# Finding the square that refutes an approximate density matrix: the π electrons of the molecule B1=CO1 with its B–O bond stretched to 1.60 Å

The molecule CHBO (SMILES B1=CO1), with its B–O bond stretched from 1.43 to 1.60 Å. Bond lengths in Å: C–O 1.28. We keep 2 electrons in 3 delocalized RHF/cc-pVDZ orbitals, named by their main parts, and freeze the other 18. Filled in the mean field: 1 = p(C) + p(O). Empty: 2 = p(B) + p(C) − p(O), 3 = p(B) − p(C).

H = Σ h_pq E_pq + ½ Σ (pq|rs) (E_pq E_rs − δ_qr E_ps), where E_pq = a†_p↑ a_q↑ + a†_p↓ a_q↓. It is defined by these rounded integrals, in units of 10 millihartree, with h_pq = h_qp and (pq|rs) = (qp|rs) = (rs|pq). Any others are zero.
h11 = −121, h22 = −74, h33 = −43, h12 = 12, h13 = 1, h23 = 9
(11|11) = 59, (11|22) = 47, (11|33) = 34, (22|22) = 45, (22|33) = 38, (33|33) = 43
(12|12) = 13, (13|13) = 3, (23|23) = 9
(11|12) = −12, (11|13) = −1, (11|23) = −6, (22|12) = −3, (22|13) = −2, (22|23) = −6, (33|12) = 5, (33|23) = 2
(12|13) = −3, (12|23) = −1, (13|23) = 5

Proved bounds are rounded outwards. Means, estimates and other approximate numbers below are rounded one at a time, so a list of them can miss its exact total in the last digit, and one that shows as zero may just be small.

Several common approximations to the lowest energy E of 2 electrons aren't the energy of any state, so they can fall below E. When one does, its one- and two-electron density matrices must give a negative mean to some operator that is really nonnegative. The aim is to find a simple one, a square |A|² = A†A, since the same squares are what a rigorous lower bound would need.

## A trial state

H is small enough to diagonalize numerically, so we use the ground state and its energy to choose a short trial state, allowing up to six configurations and 20 determinants in all. For an upper bound, mix these configurations, where |0↑↓⟩ means a†_2↑ a†_3↓ acting on the vacuum, and so on:
φ1 = |200⟩
φ2 = |020⟩
φ3 = |0↑↓⟩ − |0↓↑⟩
φ4 = |↑↓0⟩ − |↓↑0⟩
φ5 = |002⟩
The determinant |200⟩ has the energy −2·121 + 59 = −183. By the Slater–Condon rules, the lower triangle of ⟨φi|H + 183|φj⟩ is
φ1: 0
φ2: 13, 80
φ3: −6, 6, 226
φ4: 0, 18, −4, 96
φ5: 3, 9, 22, 10, 140
Take ψ = 100 φ1 − 17 φ2 + 3 φ3 + 3 φ4 − 2 φ5. Then ⟨ψ|H + 183|ψ⟩ = −24714 and ⟨ψ|ψ⟩ = 10329, so E ≤ −183 − 24714/10329 ≤ −185.39.

## Three approximations

For each excited configuration φk, let v be its matrix element with φ1, d its diagonal element in the matrix above, and s = ⟨φk|φk⟩. Second-order (Epstein–Nesbet) perturbation theory gives it the amplitude −v/d and lowers the energy by v²/d. Treating the excitations as independent solves each 2 × 2 problem with φ1 exactly, which lowers the energy by √((d/2s)² + v²/s) − d/2s. The coupled electron pair approximation CEPA(0) keeps the couplings between the excitations, and solves Σ_l K_kl t_l = −v_k, with K the excited configurations' block of the matrix above. Each excitation then lowers the energy by −v t. We confine all three methods to these configurations, which we picked from the single and double excitations of φ1 in the ground state.

| configuration | v | d | s | second order | independent | CEPA(0) t | −v t |
| --- | --- | --- | --- | --- | --- | --- | --- |
| φ2 | 13 | 80 | 1 | 2.113 | 2.059 | −0.1709 | 2.222 |
| φ3 | −6 | 226 | 2 | 0.159 | 0.159 | 0.0335 | 0.201 |
| φ4 | 0 | 96 | 2 | 0.000 | 0.000 | 0.035 | 0.000 |
| φ5 | 3 | 140 | 1 | 0.064 | 0.064 | −0.0182 | 0.055 |

The energies are about −185.34 from second-order perturbation theory, −185.28 from independent excitations and −185.48 from CEPA(0). Diagonalizing gives E ≈ −185.42 (computed, not proved), so one of them is too low. Consider CEPA(0).

## Its density matrices

The linear equations make ⟨u|H − E₁|u⟩ stationary, for u = φ1 + Σ t φ and E₁ the energy of φ1, and its value is then Σ v t. So the method's energy is Σ w ⟨u|H|u⟩ for these unnormalized vectors u and weights w, with the amplitudes rounded:
u1 = φ1 − 0.171 φ2 + 0.033 φ3 + 0.035 φ4 − 0.018 φ5, with w = 1
u2 = φ1, with w = −0.034193
The last weight makes Σ w ⟨u|u⟩ = 1. With these rounded amplitudes, taking the means of all one- and two-electron operators by the same rule gives the energy −185.48 and the occupations (1.934, 0.063, 0.003), after rounding. Only φ1 has a negative weight. So a square can be negative only if it is smaller on u1 than on φ1, for their lengths.

## The search

Let P_pp = a_p↓ a_p↑ and P_pq = a_q↓ a_p↑ + a_p↓ a_q↑ remove singlet pairs, let R_pq = (√2 a_q↑ a_p↑, a_q↓ a_p↑ + a_q↑ a_p↓, √2 a_q↓ a_p↓) remove a triplet pair, and let S_pq = ½ a_p† σ a_q, with σ the Pauli matrices. Write P12 for P_pq with p = 1 and q = 2, and so on, and sum a vector's square over its components. Squares of the P and R make up the D condition, those of their adjoints the Q condition, and those of the E and S the G condition. In each of the six types P, R, P†, R†, E and S, start from an operator A that annihilates φ1, and an operator B that takes φ1, or another configuration, to the same place as A takes an excited configuration. The mean of |A + cB|² is least at c = −⟨A†B⟩/⟨B†B⟩, where it is ⟨A†A⟩ − ⟨A†B⟩²/⟨B†B⟩. To find such pairs, compute these means for every A that annihilates φ1 and every B of its type that doesn't, apart from the E_pp and S_pp.

Of the 18 pairs with |⟨A†B⟩| > 0.02 and ⟨B†B⟩ > 0.1, the table has the eight with the largest ⟨A†B⟩²/⟨B†B⟩, taking at most two of each type.

| A | B | ⟨A†A⟩ | ⟨A†B⟩ | ⟨B†B⟩ | least mean |
| --- | --- | --- | --- | --- | --- |
| P12 | P11 | 0.0049 | 0.0700 | 0.9658 | −0.0002 |
| P22 | P11 | 0.02924 | −0.17100 | 0.96581 | −0.0010 |
| P11† | P22† | 0.03174 | −0.17100 | 0.96613 | 0.0015 |
| P12† | P22† | 0.00773 | −0.07000 | 0.96613 | 0.0027 |
| R13† | R23† | 0.1893 | −0.1741 | 5.8022 | 0.1841 |
| E12 | E21 | 0.0656 | −0.3420 | 1.9365 | 0.0052 |
| E12 | E31 | 0.0656 | 0.0660 | 1.9341 | 0.0633 |
| S12 | S21 | 0.0455 | 0.2565 | 1.4487 | 0.0001 |

An operator can take part in several excitations, and then it needs a partner for each. So in each type, take up to ten operators from the leading pairs, and try every set of two to four of them that has an A and a B and is connected by means above 0.02 in size. The best set is the one whose matrix of means ⟨X†Y⟩ has the lowest eigenvalue, after a penalty for each extra operator. Of the 47 sets tried, here is the best in each type, unless it has only two operators, with the lower triangle of its matrix of means.

For adding a singlet pair:
P11†: 0.0317
P22†: −0.1710, 0.9661
P23†: 0.0660, 0.0012, 1.9384
Before rounding, its lowest eigenvalue is about −0.0008.

For moving an electron:
E12: 0.0656
E13: −0.0125, 0.0028
E21: −0.3420, 0.0660, 1.9365
E31: 0.0660, −0.0360, 0.0000, 1.9341
Before rounding, its lowest eigenvalue is about −0.0001.

For moving an electron with a spin matrix:
S12: 0.0455
S21: 0.2565, 1.4487
S31: −0.0495, 0.0000, 1.4505
Before rounding, its lowest eigenvalue is about −0.0016.

## A negative square

Among the best sets of each type, the most negative eigenvalue is about −0.0016, and comes from moving an electron with a spin matrix. Rounding its eigenvector gives the square
|S12 − 0.18 S21 + 0.03 S31|²
Its matrix elements ⟨u|·|u⟩ in u1 and u2 are about 0.00014 and 0.04995. With their weights these add up to about −0.00157, and exact arithmetic confirms that the sum is negative. In ψ, which is a real state, the same square has the mean 0.00015.

## Result

So it is proved that no state, pure or mixed, has these density matrices: they break the G condition. The lowest eigenvalues of the whole D, Q and G matrices, in these operators, are about −0.0013, −0.0012 and −0.0023. Imposing all three conditions and minimizing gives a lower bound of about −185.42 (computed, not proved), which rules out the approximate energy too, by 0.06.

# The same method for the π electrons of the molecule B1=CO1 with its B–O bond stretched to 1.80 Å

The molecule CHBO (SMILES B1=CO1), with its B–O bond stretched from 1.43 to 1.80 Å. Bond lengths in Å: C–O 1.26. We keep 2 electrons in 3 delocalized RHF/cc-pVDZ orbitals, named by their main parts, and freeze the other 18. Filled in the mean field: 1 = p(C) + p(O). Empty: 2 = p(B) + p(C) − p(O), 3 = p(B) − p(C).

H = Σ h_pq E_pq + ½ Σ (pq|rs) (E_pq E_rs − δ_qr E_ps), where E_pq = a†_p↑ a_q↑ + a†_p↓ a_q↓. It is defined by these rounded integrals, in units of 10 millihartree, with h_pq = h_qp and (pq|rs) = (qp|rs) = (rs|pq). Any others are zero.
h11 = −116, h22 = −69, h33 = −45, h12 = 11, h13 = −2, h23 = 14
(11|11) = 57, (11|22) = 44, (11|33) = 36, (22|22) = 42, (22|33) = 39, (33|33) = 43
(12|12) = 12, (13|13) = 5, (23|23) = 11
(11|12) = −11, (11|13) = 2, (11|23) = −10, (22|12) = −3, (22|23) = −3, (33|12) = 4, (33|13) = −3, (33|23) = −1
(12|13) = −6, (12|23) = 2, (13|23) = 4

Several common approximations to the lowest energy E of 2 electrons aren't the energy of any state, so they can fall below E.

## A trial state

H is small enough to diagonalize numerically, so we use the ground state and its energy to choose a short trial state, allowing up to six configurations and 20 determinants in all. For an upper bound, mix these configurations, where |0↑↓⟩ means a†_2↑ a†_3↓ acting on the vacuum, and so on:
φ1 = |200⟩
φ2 = |020⟩
φ3 = |0↑↓⟩ − |0↓↑⟩
φ4 = |002⟩
φ5 = |↑↓0⟩ − |↓↑0⟩
φ6 = |↑0↓⟩ − |↓0↑⟩
The determinant |200⟩ has the energy −2·116 + 57 = −175. By the Slater–Condon rules, the lower triangle of ⟨φi|H + 175|φj⟩ is
φ1: 0
φ2: 12, 79
φ3: −12, 22, 222
φ4: 5, 11, 26, 128
φ5: 0, 16, 0, 8, 92
φ6: 0, 4, 38, −10, −4, 110
Take ψ = 100 φ1 − 17 φ2 + 8 φ3 − 4 φ4 + 3 φ5 − 2 φ6. Then ⟨ψ|H + 175|ψ⟩ = −32677 and ⟨ψ|ψ⟩ = 10459, so E ≤ −175 − 32677/10459 ≤ −178.12.

## Three approximations

| configuration | v | d | s | second order | independent | CEPA(0) t | −v t |
| --- | --- | --- | --- | --- | --- | --- | --- |
| φ2 | 12 | 79 | 1 | 1.82 | 1.78 | −0.1736 | 2.08 |
| φ3 | −12 | 222 | 2 | 0.65 | 0.64 | 0.081 | 0.97 |
| φ4 | 5 | 128 | 1 | 0.20 | 0.20 | −0.044 | 0.22 |
| φ5 | 0 | 92 | 2 | 0.00 | 0.00 | 0.033 | 0.00 |
| φ6 | 0 | 110 | 2 | 0.00 | 0.00 | −0.024 | 0.00 |

The energies are about −177.67 from second-order perturbation theory, −177.62 from independent excitations and −178.27 from CEPA(0). Diagonalizing gives E ≈ −178.13 (computed, not proved), so one of them is too low. Consider CEPA(0).

## Its density matrices

The linear equations make ⟨u|H − E₁|u⟩ stationary, for u = φ1 + Σ t φ and E₁ the energy of φ1, and its value is then Σ v t. So the method's energy is Σ w ⟨u|H|u⟩ for these unnormalized vectors u and weights w, with the amplitudes rounded:
u1 = φ1 − 0.174 φ2 + 0.081 φ3 − 0.044 φ4 + 0.033 φ5 − 0.024 φ6, with w = 1
u2 = φ1, with w = −0.048664
With these rounded amplitudes, taking the means of all one- and two-electron operators by the same rule gives the energy −178.27 and the occupations (1.906, 0.076, 0.018), after rounding. Only φ1 has a negative weight. So a square can be negative only if it is smaller on u1 than on φ1, for their lengths.

## The search

Of the 26 pairs with |⟨A†B⟩| > 0.02 and ⟨B†B⟩ > 0.1, the table has the eight with the largest ⟨A†B⟩²/⟨B†B⟩, taking at most two of each type.

| A | B | ⟨A†A⟩ | ⟨A†B⟩ | ⟨B†B⟩ | least mean |
| --- | --- | --- | --- | --- | --- |
| P22 | P11 | 0.0303 | −0.1740 | 0.9513 | −0.0015 |
| P23 | P11 | 0.02624 | 0.16200 | 0.95134 | −0.0013 |
| P11† | P22† | 0.0453 | −0.1740 | 0.9544 | 0.0136 |
| P11† | P23† | 0.045334 | 0.162000 | 1.932246 | 0.0318 |
| E12 | E21 | 0.07803 | −0.34800 | 1.90818 | 0.0146 |
| E12 | E31 | 0.07803 | 0.16200 | 1.90715 | 0.0643 |
| S12 | S21 | 0.055255 | 0.261000 | 1.427868 | 0.0075 |
| S13 | S21 | 0.0127 | −0.1215 | 1.4279 | 0.0024 |

Of the 104 sets tried, here is the best in each type, unless it has only two operators, with the lower triangle of its matrix of means.

For removing a singlet pair:
P22: 0.0303
P23: −0.0282, 0.0262
P11: −0.1740, 0.1620, 0.9513
Before rounding, its lowest eigenvalue is about −0.0027.

For adding a singlet pair:
P11†: 0.0453
P22†: −0.1740, 0.9544
P33†: −0.0440, 0.0077, 0.9838
P23†: 0.1620, 0.0087, 0.0298, 1.9322
Before rounding, its lowest eigenvalue is about −0.0022.

For adding a triplet pair:
R12†: 0.0544
R13†: 0.1107, 0.2276
R23†: −0.1216, −0.1519, 5.7180
Before rounding, its lowest eigenvalue is about 0.0001.

For moving an electron:
E12: 0.0780
E13: −0.0385, 0.0193
E21: −0.3480, 0.1620, 1.9082
E31: 0.1620, −0.0880, −0.0016, 1.9072
Before rounding, its lowest eigenvalue is about −0.0003.

For moving an electron with a spin matrix:
S12: 0.0553
S21: 0.2610, 1.4279
S31: −0.1215, 0.0012, 1.4286
Before rounding, its lowest eigenvalue is about −0.0027.

## A negative square

Among the best sets of each type, the most negative eigenvalue is about −0.0027, and comes from removing a singlet pair. Rounding its eigenvector gives the square
|P22 − 0.93 P23 + 0.34 P11|²
Its matrix elements ⟨u|·|u⟩ in u1 and u2 are about 0.00024 and 0.11560. With their weights these add up to about −0.00539, and exact arithmetic confirms that the sum is negative. In ψ, which is a real state, the same square has the mean 0.00043.

## Result

So it is proved that no state, pure or mixed, has these density matrices: they break the D condition. The lowest eigenvalues of the whole D, Q and G matrices, in these operators, are about −0.0031, −0.0025 and −0.0047. Imposing all three conditions and minimizing gives a lower bound of about −178.13 (computed, not proved), which rules out the approximate energy too, by 0.14.

# The same method for the π electrons of the molecule B1=CO1 with its B–O bond stretched to 2.20 Å

The molecule CHBO (SMILES B1=CO1), with its B–O bond stretched from 1.43 to 2.20 Å. Bond lengths in Å: C–O 1.24. We keep 2 electrons in 3 delocalized RHF/cc-pVDZ orbitals, named by their main parts, and freeze the other 18. Filled in the mean field: 1 = p(C) + p(O). Empty: 2 = p(B) + p(C) − p(O), 3 = p(B) − p(C) + p(O).

H = Σ h_pq E_pq + ½ Σ (pq|rs) (E_pq E_rs − δ_qr E_ps), where E_pq = a†_p↑ a_q↑ + a†_p↓ a_q↓. It is defined by these rounded integrals, in units of 10 millihartree, with h_pq = h_qp and (pq|rs) = (qp|rs) = (rs|pq). Any others are zero.
h11 = −111, h22 = −61, h33 = −48, h12 = 9, h13 = −3, h23 = 19
(11|11) = 55, (11|22) = 37, (11|33) = 41, (22|22) = 39, (22|33) = 39, (33|33) = 44
(12|12) = 9, (13|13) = 9, (23|23) = 12
(11|12) = −9, (11|13) = 3, (11|23) = −13, (22|12) = −1, (22|13) = 1, (22|23) = 1, (33|12) = 1, (33|13) = −4, (33|23) = −4
(12|13) = −7, (12|23) = 5, (13|23) = 1

Several common approximations to the lowest energy E of 2 electrons aren't the energy of any state, so they can fall below E.

## A trial state

H is small enough to diagonalize numerically, so we use the ground state and its energy to choose a short trial state, allowing up to six configurations and 20 determinants in all. For an upper bound, mix these configurations, where |0↑↓⟩ means a†_2↑ a†_3↓ acting on the vacuum, and so on:
φ1 = |200⟩
φ2 = |020⟩
φ3 = |0↑↓⟩ − |0↓↑⟩
φ4 = |002⟩
φ5 = |↑↓0⟩ − |↓↑0⟩
The determinant |200⟩ has the energy −2·111 + 55 = −167. By the Slater–Condon rules, the lower triangle of ⟨φi|H + 167|φj⟩ is
φ1: 0
φ2: 9, 84
φ3: −14, 40, 218
φ4: 9, 12, 30, 115
φ5: 0, 16, 6, 2, 82
Take ψ = 50 φ1 − 7 φ2 + 5 φ3 − 4 φ4 + φ5. Then ⟨ψ|H + 167|ψ⟩ = −8920 and ⟨ψ|ψ⟩ = 2617, so E ≤ −167 − 8920/2617 ≤ −170.40.

## Three approximations

| configuration | v | d | s | second order | independent | CEPA(0) t | −v t |
| --- | --- | --- | --- | --- | --- | --- | --- |
| φ2 | 9 | 84 | 1 | 0.964 | 0.953 | −0.14784 | 1.331 |
| φ3 | −14 | 218 | 2 | 0.899 | 0.892 | 0.1031 | 1.443 |
| φ4 | 9 | 115 | 1 | 0.704 | 0.700 | −0.0901 | 0.811 |
| φ5 | 0 | 82 | 2 | 0.000 | 0.000 | 0.024 | 0.000 |

The energies are about −169.57 from second-order perturbation theory, −169.55 from independent excitations and −170.59 from CEPA(0). Diagonalizing gives E ≈ −170.45 (computed, not proved), so one of them is too low. Consider CEPA(0).

## Its density matrices

The linear equations make ⟨u|H − E₁|u⟩ stationary, for u = φ1 + Σ t φ and E₁ the energy of φ1, and its value is then Σ v t. So the method's energy is Σ w ⟨u|H|u⟩ for these unnormalized vectors u and weights w, with the amplitudes rounded:
u1 = φ1 − 0.148 φ2 + 0.103 φ3 − 0.09 φ4 + 0.024 φ5, with w = 1
u2 = φ1, with w = −0.052374
With these rounded amplitudes, taking the means of all one- and two-electron operators by the same rule gives the energy −170.59 and the occupations (1.896, 0.066, 0.037), after rounding. Only φ1 has a negative weight. So a square can be negative only if it is smaller on u1 than on φ1, for their lengths.

## The search

Of the 20 pairs with |⟨A†B⟩| > 0.02 and ⟨B†B⟩ > 0.1, the table has the eight with the largest ⟨A†B⟩²/⟨B†B⟩, taking at most two of each type.

| A | B | ⟨A†A⟩ | ⟨A†B⟩ | ⟨B†B⟩ | least mean |
| --- | --- | --- | --- | --- | --- |
| P22 | P11 | 0.0219 | −0.1480 | 0.9476 | −0.0012 |
| P23 | P11 | 0.04244 | 0.20600 | 0.94763 | −0.0023 |
| P11† | P22† | 0.0512 | −0.1480 | 0.9557 | 0.0283 |
| P11† | P23† | 0.0512 | 0.2060 | 1.9388 | 0.0293 |
| E12 | E21 | 0.06733 | −0.29600 | 1.89756 | 0.0212 |
| E12 | E31 | 0.06733 | 0.20600 | 1.89640 | 0.0450 |
| S12 | S21 | 0.0488 | 0.2220 | 1.4214 | 0.0141 |
| S13 | S21 | 0.0281 | −0.1545 | 1.4214 | 0.0113 |

Of the 67 sets tried, here is the best in each type, unless it has only two operators, with the lower triangle of its matrix of means.

For removing a singlet pair:
P22: 0.0219
P23: −0.0305, 0.0424
P11: −0.1480, 0.2060, 0.9476
Before rounding, its lowest eigenvalue is about −0.0033.

For adding a singlet pair:
P11†: 0.0512
P22†: −0.1480, 0.9557
P33†: −0.0900, 0.0133, 0.9707
P23†: 0.2060, 0.0185, 0.0305, 1.9388
Before rounding, its lowest eigenvalue is about −0.0027.

For moving an electron:
E12: 0.0673
E13: −0.0490, 0.0374
E21: −0.2960, 0.2060, 1.8976
E31: 0.2060, −0.1800, 0.0000, 1.8964
Before rounding, its lowest eigenvalue is about −0.0041.

For moving an electron with a spin matrix:
S12: 0.0488
S13: −0.0368, 0.0281
S21: 0.2220, −0.1545, 1.4214
S31: −0.1545, 0.1350, 0.0000, 1.4223
Before rounding, its lowest eigenvalue is about −0.0040.

## A negative square

Among the best sets of each type, the most negative eigenvalue is about −0.0041, and comes from moving an electron. Rounding its eigenvector gives the square
|−0.84 E12 + E13 − 0.24 E21 + 0.19 E31|²
Its matrix elements ⟨u|·|u⟩ in u1 and u2 are about 0.00248 and 0.18740. With their weights these add up to about −0.00733, and exact arithmetic confirms that the sum is negative. In ψ, which is a real state, the same square has the mean 0.00344.

## Result

So it is proved that no state, pure or mixed, has these density matrices: they break the G condition. The lowest eigenvalues of the whole D, Q and G matrices, in these operators, are about −0.0038, −0.0027 and −0.0054. Imposing all three conditions and minimizing gives a lower bound of about −170.45 (computed, not proved), which rules out the approximate energy too, by 0.14.